# Finding the square that refutes an approximate density matrix: one N=O bond and one lone pair of the cation [NH3+]N=O with its N2–O bond stretched to 1.45 Å

The cation H₃N₂O⁺ (SMILES [NH3+]N=O, with its heavy atoms numbered from the left), with its N2–O bond stretched from 1.12 to 1.45 Å. We keep 6 electrons in 5 delocalized RHF/6-31G* orbitals, named by their main parts, and freeze the other 18. Filled in the mean field: 1 = s(O) + σ(N2–O), 2 = s(O) − σ(N2–O), 3 = π(N2–O). Empty: 4 = π*(N2–O), 5 = σ*(N2–O).

H = Σ h_pq E_pq + ½ Σ (pq|rs) (E_pq E_rs − δ_qr E_ps), where E_pq = a†_p↑ a_q↑ + a†_p↓ a_q↓. It is defined by these rounded integrals, in units of 5 millihartree, with h_pq = h_qp and (pq|rs) = (qp|rs) = (rs|pq). Any others are zero.
h11 = −914, h22 = −767, h33 = −680, h44 = −639, h55 = −660, h12 = 4, h15 = 70, h25 = −48, h34 = 92
(11|11) = 151, (11|22) = 130, (11|33) = 115, (11|44) = 111, (11|55) = 131, (22|22) = 133, (22|33) = 107, (22|44) = 107, (22|55) = 125, (33|33) = 107, (33|44) = 108, (33|55) = 111, (44|44) = 115, (44|55) = 115, (55|55) = 139
(12|12) = 29, (13|13) = 17, (14|14) = 12, (15|15) = 22, (23|23) = 7, (24|24) = 7, (25|25) = 34, (34|34) = 41, (35|35) = 5, (45|45) = 7
(11|12) = 1, (11|15) = −25, (11|25) = 19, (11|34) = −32, (22|12) = 5, (22|15) = −4, (22|25) = 11, (22|34) = −17, (33|12) = −4, (33|15) = −9, (33|34) = −8, (44|12) = −5, (44|15) = −5, (44|25) = −5, (44|34) = 1, (55|12) = −14, (55|15) = −11, (55|25) = −3, (55|34) = −5
(12|15) = 3, (12|25) = 23, (12|34) = −20, (13|14) = −12, (13|23) = 1, (13|24) = −7, (13|35) = −2, (13|45) = 6, (14|23) = −5, (14|24) = 5, (14|35) = 4, (14|45) = −2, (15|25) = −13, (15|34) = 17, (23|24) = −1, (23|35) = −2, (23|45) = −4, (24|35) = −3, (24|45) = −2, (25|34) = −29

Proved bounds are rounded outwards. Means, estimates and other approximate numbers below are rounded one at a time, so a list of them can miss its exact total in the last digit, and one that shows as zero may just be small.

Several common approximations to the lowest energy E of 6 electrons aren't the energy of any state, so they can fall below E. When one does, its one- and two-electron density matrices must give a negative mean to some operator that is really nonnegative. The aim is to find a simple one, a square |A|² = A†A, since the same squares are what a rigorous lower bound would need.

## A trial state

H is small enough to diagonalize numerically, so we use the ground state and its energy to choose a short trial state, allowing up to six configurations and 20 determinants in all. For an upper bound, mix these configurations, where |↑↓202⟩ means a†_1↑ a†_2↓ a†_3↑ a†_3↓ a†_5↑ a†_5↓ acting on the vacuum, and so on:
φ1 = |22200⟩
φ2 = |22020⟩
φ3 = |2↑↑↓↓⟩ − 2|2↑↓↑↓⟩ + |2↑↓↓↑⟩ + |2↓↑↑↓⟩ − 2|2↓↑↓↑⟩ + |2↓↓↑↑⟩
φ4 = |20202⟩
φ5 = |↑2↑↓↓⟩ − 2|↑2↓↑↓⟩ + |↑2↓↓↑⟩ + |↓2↑↑↓⟩ − 2|↓2↑↓↑⟩ + |↓2↓↑↑⟩
φ6 = |↑↓202⟩ − |↓↑202⟩
The determinant |22200⟩ has the energy −2·914 − 2·767 − 2·680 + 151 + 133 + 107 + 4·130 + 4·115 + 4·107 − 2·29 − 2·17 − 2·7 = −3029. By the Slater–Condon rules, the lower triangle of ⟨φi|H + 3029|φj⟩ is
φ1: 0
φ2: 41, 84
φ3: −174, −150, 2466
φ4: 34, 0, −150, 258
φ5: 102, 66, −60, 0, 3762
φ6: 26, 0, −66, −38, 150, 766
Take ψ = 100 φ1 − 31 φ2 + 4 φ3 − 10 φ4 − 2 φ5 − 3 φ6. Then ⟨ψ|H + 3029|ψ⟩ = −290430 and ⟨ψ|ψ⟩ = 11319, so E ≤ −3029 − 290430/11319 ≤ −3054.65.

## Three approximations

For each excited configuration φk, let v be its matrix element with φ1, d its diagonal element in the matrix above, and s = ⟨φk|φk⟩. Second-order (Epstein–Nesbet) perturbation theory gives it the amplitude −v/d and lowers the energy by v²/d. Treating the excitations as independent solves each 2 × 2 problem with φ1 exactly, which lowers the energy by √((d/2s)² + v²/s) − d/2s. The coupled electron pair approximation CEPA(0) keeps the couplings between the excitations, and solves Σ_l K_kl t_l = −v_k, with K the excited configurations' block of the matrix above. Each excitation then lowers the energy by −v t. We confine all three methods to these configurations, which we picked from the single and double excitations of φ1 in the ground state.

| configuration | v | d | s | second order | independent | CEPA(0) t | −v t |
| --- | --- | --- | --- | --- | --- | --- | --- |
| φ2 | 41 | 84 | 1 | 20.012 | 16.694 | −0.40693 | 16.684 |
| φ3 | −174 | 2466 | 12 | 12.277 | 11.620 | 0.037504 | 6.526 |
| φ4 | 34 | 258 | 1 | 4.481 | 4.405 | −0.11482 | 3.904 |
| φ5 | 102 | 3762 | 12 | 2.766 | 2.742 | −0.01807 | 1.843 |
| φ6 | 26 | 766 | 2 | 0.883 | 0.880 | −0.0329 | 0.855 |

The energies are about −3069.42 from second-order perturbation theory, −3065.34 from independent excitations and −3058.81 from CEPA(0). Diagonalizing gives E ≈ −3057.84 (computed, not proved), so all three are too low. Consider independent excitations.

## Its density matrices

For u = φ1 + t φk, and E₁ the energy of φ1, ⟨u|H − E₁|u⟩ is 2tv + t²d. Dividing by ⟨u|u⟩ and minimizing solves the 2 × 2 problem. So the method's energy is Σ w ⟨u|H|u⟩ for these unnormalized vectors u and weights w, with the amplitudes rounded:
u1 = φ1 − 0.407 φ2, with w = 1/1.165649
u2 = φ1 + 0.067 φ3, with w = 1/1.053868
u3 = φ1 − 0.13 φ4, with w = 1/1.0169
u4 = φ1 − 0.027 φ5, with w = 1/1.008748
u5 = φ1 − 0.034 φ6, with w = 1/1.002312
u6 = φ1, with w = −4
The last weight makes Σ w ⟨u|u⟩ = 1. With these rounded amplitudes, taking the means of all one- and two-electron operators by the same rule gives the energy −3065.34 and the occupations (1.989, 1.913, 1.656, 0.344, 0.098), after rounding. Only φ1 has a negative weight. So a square can be negative only if it is smaller on the other vectors, taken together, than on φ1, for their lengths.

## The search

Let P_pp = a_p↓ a_p↑ and P_pq = a_q↓ a_p↑ + a_p↓ a_q↑ remove singlet pairs, let R_pq = (√2 a_q↑ a_p↑, a_q↓ a_p↑ + a_q↑ a_p↓, √2 a_q↓ a_p↓) remove a triplet pair, and let S_pq = ½ a_p† σ a_q, with σ the Pauli matrices. Write P12 for P_pq with p = 1 and q = 2, and so on, and sum a vector's square over its components. Squares of the P and R make up the D condition, those of their adjoints the Q condition, and those of the E and S the G condition. In each of the six types P, R, P†, R†, E and S, start from an operator A that annihilates φ1, and an operator B that takes φ1, or another configuration, to the same place as A takes an excited configuration. The mean of |A + cB|² is least at c = −⟨A†B⟩/⟨B†B⟩, where it is ⟨A†A⟩ − ⟨A†B⟩²/⟨B†B⟩. To find such pairs, compute these means for every A that annihilates φ1 and every B of its type that doesn't, apart from the E_pp and S_pp.

Of the 34 pairs with |⟨A†B⟩| > 0.02 and ⟨B†B⟩ > 0.1, the table has the eight with the largest ⟨A†B⟩²/⟨B†B⟩, taking at most two of each type.

| A | B | ⟨A†A⟩ | ⟨A†B⟩ | ⟨B†B⟩ | least mean |
| --- | --- | --- | --- | --- | --- |
| P44 | P33 | 0.14211 | −0.34916 | 0.79810 | −0.0106 |
| P45 | P23 | 0.0897 | 0.3815 | 1.6460 | 0.0013 |
| P23† | P45† | 0.0767 | 0.3815 | 1.6480 | −0.0116 |
| P33† | P44† | 0.14211 | −0.34916 | 0.79810 | −0.0106 |
| R23† | R45† | 0.02556 | −0.38145 | 4.70497 | −0.0054 |
| E25 | E43 | 0.1122 | 0.3815 | 1.6859 | 0.0259 |
| E34 | E43 | 0.37390 | −0.69832 | 1.68589 | 0.0846 |
| S34 | S43 | 0.2206 | 0.5237 | 1.2046 | −0.0071 |

An operator can take part in several excitations, and then it needs a partner for each. So in each type, take up to ten operators from the leading pairs, and try every set of two to four of them that has an A and a B and is connected by means above 0.02 in size. The best set is the one whose matrix of means ⟨X†Y⟩ has the lowest eigenvalue, after a penalty for each extra operator. Of the 70 sets tried, here is the best in each type, unless it has only two operators, with the lower triangle of its matrix of means.

For removing a singlet pair:
P45: 0.0897
P13: −0.1606, 1.6580
P23: 0.3815, 0.0000, 1.6460
Before rounding, its lowest eigenvalue is about −0.0134.

For removing a triplet pair:
R45: 0.0299
R13: 0.1606, 4.9394
R23: −0.3815, 0.0000, 4.7336
Before rounding, its lowest eigenvalue is about −0.0060.

For adding a singlet pair:
P13†: 0.0130
P23†: 0.0000, 0.0767
P45†: −0.1606, 0.3815, 1.6480
Before rounding, its lowest eigenvalue is about −0.0422.

For adding a triplet pair:
R13†: 0.0043
R23†: 0.0000, 0.0256
R45†: 0.1606, −0.3815, 4.7050
Before rounding, its lowest eigenvalue is about −0.0163.

For moving an electron:
E25: 0.1122
E34: 0.0000, 0.3739
E43: 0.3815, −0.6983, 1.6859
E52: −0.2557, 0.3815, 0.0000, 1.9279
Before rounding, its lowest eigenvalue is about −0.1690.

For moving an electron with a spin matrix:
S25: 0.0330
S34: 0.0000, 0.2206
S43: −0.0954, 0.5237, 1.2046
S52: 0.1918, −0.0954, 0.0000, 1.3948
Before rounding, its lowest eigenvalue is about −0.0539.

## A negative square

Among the best sets of each type, the most negative eigenvalue is about −0.1690, and comes from moving an electron. Rounding its eigenvector gives the square
|E25 − 0.9 E34 − 0.55 E43 + 0.29 E52|²
Its matrix elements ⟨u|·|u⟩ in u1, u2, u3, u4, u5 and u6 are about 0.26355, 0.29865, 0.66642, 0.78853, 0.77691 and 0.77320. With their weights these add up to about −0.37116, and exact arithmetic confirms that the sum is negative. In ψ, which is a real state, the same square has the mean 0.12609.

## Result

So it is proved that no state, pure or mixed, has these density matrices: they break the G condition. The lowest eigenvalues of the whole D, Q and G matrices, in these operators, are about −0.0134, −0.0422 and −0.2040. Imposing all three conditions and minimizing gives a lower bound of about −3059.38 (computed, not proved), which rules out the approximate energy too, by 5.96.